Delsarte–Yudin bounds for 128 particles on the sphere S⁸ with the long-range repulsion −r

N = 128 classical particles lie on the unit sphere in ℝ⁹, and r is the chord between two. The energy E sums −r over all 8128 pairs, and E₀ is its minimum.

Bounds are rounded outwards (lower ones down, upper ones up). Gaps come from the printed bounds, and shares of the gap are rounded so that they add up.

With t = x·y = 1 − r²/2, a pair has f(t) = −(2 − 2t)^(1/2). The zonal polynomials of S⁸ are P₁ = t, P₂ = (9t² − 1)/8, P₃ = (11t³ − 3t)/8, P₄ = (143t⁴ − 66t² + 3)/80, P₅ = (39t⁵ − 26t³ + 3t)/16, P₆ = (221t⁶ − 195t⁴ + 39t² − 1)/64, … By the addition theorem, each structure factor S_k = 1 + (1/64) Σ_pairs P_k(t) is a sum of squares. For h = Σ c_k P_k,
E = 8192 c₀ − 64 h(1) + Σ_pairs (f − h) + 64 Σ_(k≥1) c_k S_k,
so E₀ ≥ 8192 c₀ − 64 h(1) if h ≤ f and c₁, c₂, … ≥ 0.

Where should h touch f? The uniform moments are ⟨t^j⟩ = 0, 1/9, 0, 1/33, 0, 5/429, … If S₁ to S_m vanished, a particle's 127 partners would have Σ t^j = 128⟨t^j⟩ − 1 = −1, 119/9, −1, 95/33, −1, 211/429, … up to j = m. Rule m, the Gauss or Radau quadrature for these sums, puts w partners at each root t of a polynomial. As f's derivatives are nonnegative, its Hermite interpolant there is an h ≤ f. Each has c_k ≥ 0, and proves E₀ ≥ 64 Σ w f. The last column is the rule's own 1 + Σ w P_(m+1)(t), which no real configuration can make negative. All entries are calculated from the unrounded t and w.
m | polynomial | t (w) | f(t) | lower bound | S_(m+1)
1 | 127t + 1 | −0.008 (127) | −1.420 | −11540 | −15
2 | (t + 1)(567t − 55) | −1 (12.14), 0.097 (114.86) | −2.000, −1.344 | −11432.9 | −15
3 | 531t² + 36t − 55 | −0.358 (58.39), 0.290 (68.61) | −1.648, −1.192 | −11391.19 | −2.6
4 | (t + 1)(605t² − 38t − 55) | −1 (1.79), −0.272 (67.79), 0.335 (57.42) | −2.000, −1.595, −1.154 | −11387.84 | −1.6
5 | 407t³ + 198t² − 75t − 18 | −0.664 (10.04), −0.184 (67.09), 0.362 (49.87) | −1.824, −1.539, −1.130 | −11386.998 | 1.7
At m = 6, the rule has a root outside (−1, 1). Rule 5 has S₇ = 2.4, S₈ = 0.42, S₉ = 0.22, S₁₀ = 1.3, S₁₁ = 1.2, and nothing negative up to k = 20, so by duality those degrees add nothing.

For an explicit h of degree 5, round the nodes to −0.7, −0.7, −0.2, −0.2, 0.4, 0.4 (doubled where h is tangent). Calculated unrounded and shown to 7 decimals, f's divided differences are
order 0: −1.8439089, −1.8439089, −1.5491933, −1.5491933, −1.0954451, −1.0954451
order 1: 0.5423261, 0.5894311, 0.6454972, 0.756247, 0.9128709
order 2: 0.0942099, 0.1121322, 0.184583, 0.2610398
order 3: 0.0358446, 0.0658644, 0.127428
order 4: 0.0272907, 0.0559669
order 5: 0.0260693
h = −1.8439089 + 0.5423261(t + 0.7) + 0.0942099(t + 0.7)² + 0.0358446(t + 0.7)²(t + 0.2) + 0.0272907(t + 0.7)²(t + 0.2)² + 0.0260693(t + 0.7)²(t + 0.2)²(t − 0.4)
= −1.4142744 + 0.7065808t + 0.1765114t² + 0.0946135t³ + 0.0637877t⁴ + 0.0260693t⁵
= −1.3927291 + 0.735119 P₁ + 0.1830683 P₂ + 0.0814495 P₃ + 0.0356855 P₄ + 0.0106951 P₅.
Here f − h = (t + 0.7)²(t + 0.2)²(t − 0.4)² f⁽⁶⁾(ξ)/720 ≥ 0, h(1) = −0.3467117 and E₀ ≥ −11387.05.

The best of 193 numerical descents has, numerically, 64 kinds of site, with t from −1 to 0.511. Its verified energy gives −11386.998 ≤ E₀ ≤ −11386.604. Random positions average −11317.31, so the correlation energy (the amount that the upper bound saves) is 69.29. Relative to the correlation energy, the gap is 221% at degree 1, 67% at 2, 6.6% at 3, 1.8% at 4 and 0.57% at 5.

Of the remaining gap of 0.394, Σ (f − h) supplies 98.3% (all shares are uncertified, and from unrounded values). Here the trial's pairs are assigned to the relaxed optimum's nearest shell in t:
r | partners, relaxed | partners, trial | share of gap
1.130 | 49.9 | 52.28 | 46.5%
1.539 | 67.1 | 62.91 | 22.4%
1.824 | 10.0 | 11.81 | 29.4%
The S_k supply 1.7%. Forbidding P_k at degree 5 adds the last column to the relative gap. A 0 means zero within the solvers' tolerance.
k | c_k | relaxed S_k | trial S_k | share of gap | loss
1 | 0.735 | 0 | 0 | 0% | 3800%
2 | 0.182 | 0 | 7.0×10⁻⁶ | under 0.1% | 221%
3 | 0.0802 | 0 | 0 | 0% | 56%
4 | 0.0345 | 0 | 0.0029 | 1.7% | 6.0%
5 | 0.0104 | 0 | 0 | 0% | 1.2%

No slack term can exceed the gap, so a ground state has S₁ ≤ 0.394/(64c₁) ≤ 0.0084, or |Σx| ≤ 1.1.